Quenched free energy of a disordered hard-core gas on a ladder

No two neighbouring sites of an infinite two-leg ladder may both be occupied. A step adds a rung, with weight u for a particle on the first leg, v for one on the second, or w if it is empty. Steps are independently of type A with (u, w) = (3, 1) or B with (u, w) = (1, 3), with probabilities 2/3 and 1/3, and v = 1 throughout. Bound γ = lim ⟨ln Z⟩/N = −βf per step.

Bounds are rounded outwards (lower ones down, upper ones up), as are the least and greatest ratios below. Gaps come from the printed numbers.

The state is the last rung, 00, 10 or 01. From the old state (row) to the new (column), the transfer matrices are A = [1 3 1; 1 0 1; 1 3 0] and B = [3 1 1; 3 0 1; 3 1 0].

By Jensen, averaging Z itself bounds γ from above: (2/3)A + (1/3)B = [5 7 3; 5 0 3; 5 7 0]/3 has the characteristic polynomial 9λ³ − 15λ² − 71λ − 35 and top eigenvalue (5 + √46)/3 ≈ 3.9274, so γ ≤ 1.3680. Multiplying each type's matrix by some c > 0 only adds ⟨ln c⟩ to γ, but can improve this annealed bound (Morita). Annealing shifts the types' frequencies to 0.583 and 0.417, and c = (3, 2) counters that. It gives [12 20 8; 12 0 8; 12 20 0]/3, with eigenvalue 10.1320, and subtracting (2/3) ln 3 + (1/3) ln 2 leaves γ ≤ 1.3523. Such weights on runs of 2, 3 and 4 steps give 1.35140, 1.351317 and 1.3513014. From below, ln Z is convex in the entries' logarithms, so each entry may be replaced by its geometric mean: [1.4422 2.0801 1; 1.4422 0 1; 1.4422 2.0801 0] has eigenvalue 3.5304, and γ ≥ 1.2614.

End the product of matrices with the column e = (4, 2, 3), which doesn't change γ. A step M after the k steps W multiplies Z by a weighted mean of the ratios of WMe's components to We's, whatever came earlier. So the mean logarithms of the least and greatest ratio bound γ.
k = 0: Ae = (13, 7, 10): 13/4 to 7/2; Be = (17, 15, 14): 17/4 to 15/2. So (2/3) ln(13/4) + (1/3) ln(17/4) ≤ γ ≤ (2/3) ln(7/2) + (1/3) ln(15/2), or 1.268 ≤ γ ≤ 1.507.
k = 1: AAe = (44, 23, 34): 23/7 to 17/5; ABe = (76, 31, 62): 31/7 to 31/5; BAe = (56, 49, 46): 49/15 to 56/17; BBe = (80, 65, 66): 13/3 to 33/7. So (4/9) ln(23/7) + (2/9) ln(31/7) + (2/9) ln(49/15) + (1/9) ln(13/3) ≤ γ ≤ (4/9) ln(17/5) + (2/9) ln(31/5) + (2/9) ln(56/17) + (1/9) ln(33/7), or 1.285 ≤ γ ≤ 1.387.
k = 2: AAAe = (147, 78, 113): 113/34 to 78/23; AABe = (231, 138, 169): 169/34 to 6; ABAe = (249, 102, 203): 203/62 to 102/31; ABBe = (341, 146, 275): 275/62 to 146/31; BAAe = (189, 166, 155): 155/46 to 166/49; BABe = (321, 290, 259): 259/46 to 290/49; BBAe = (263, 214, 217): 263/80 to 214/65; BBBe = (371, 306, 305): 305/66 to 306/65. So 1.332 ≤ γ ≤ 1.377.
k = 3: AAAAe = (494, 260, 381): 10/3 to 381/113; AAABe = (814, 400, 645): 200/39 to 645/113; AABAe = (758, 452, 555): 226/69 to 555/169; AABBe = (1054, 616, 779): 308/69 to 779/169; ABAAe = (842, 344, 687): 172/51 to 687/203; ABABe = (1450, 580, 1191): 290/51 to 5.867; ABBAe = (1122, 480, 905): 240/73 to 181/55; ABBBe = (1594, 676, 1289): 338/73 to 4.688; BAAAe = (632, 554, 519): 277/83 to 519/155; BAABe = (1000, 862, 831): 431/83 to 831/155; BABAe = (1052, 950, 849): 95/29 to 849/259; BABBe = (1444, 1298, 1169): 649/145 to 167/37; BBAAe = (888, 722, 733): 361/107 to 733/217; BBABe = (1512, 1222, 1253): 611/107 to 179/31; BBBAe = (1220, 1006, 1003): 503/153 to 3.289; BBBBe = (1724, 1418, 1419): 709/153 to 4.653. The unrounded ratios give 1.340 ≤ γ ≤ 1.360.

Gaps are relative to the plain annealed bound's excess over the last row's midpoint, 0.0167.
k | sequences | γ ≥ | γ ≤ | gap | time
3 | 16 | 1.340 | 1.360 | 120% | <0.01 s
4 | 32 | 1.3475 | 1.3560 | 51% | <0.01 s
5 | 64 | 1.3492 | 1.3529 | 22% | <0.01 s
6 | 128 | 1.3506 | 1.3522 | 9.6% | <0.01 s
7 | 256 | 1.35092 | 1.35160 | 4.1% | <0.01 s
8 | 512 | 1.35116 | 1.35147 | 1.9% | <0.01 s
10 | 2,048 | 1.351273 | 1.351328 | 0.33% | 0.01 s
12 | 8,192 | 1.351292 | 1.351304 | 0.072% | 0.05 s
14 | 32,768 | 1.3512966 | 1.3512985 | 0.011% | 0.2 s
16 | 131,072 | 1.35129729 | 1.35129765 | 0.0022% | 0.7 s

The periodic chain ABA = [21 57 17; 9 21 8; 17 48 13] grows at 1.3559 per step, above γ. Long pure stretches, with eigenvalues 3.3539 and 2 + √7, give 1.3187, below γ.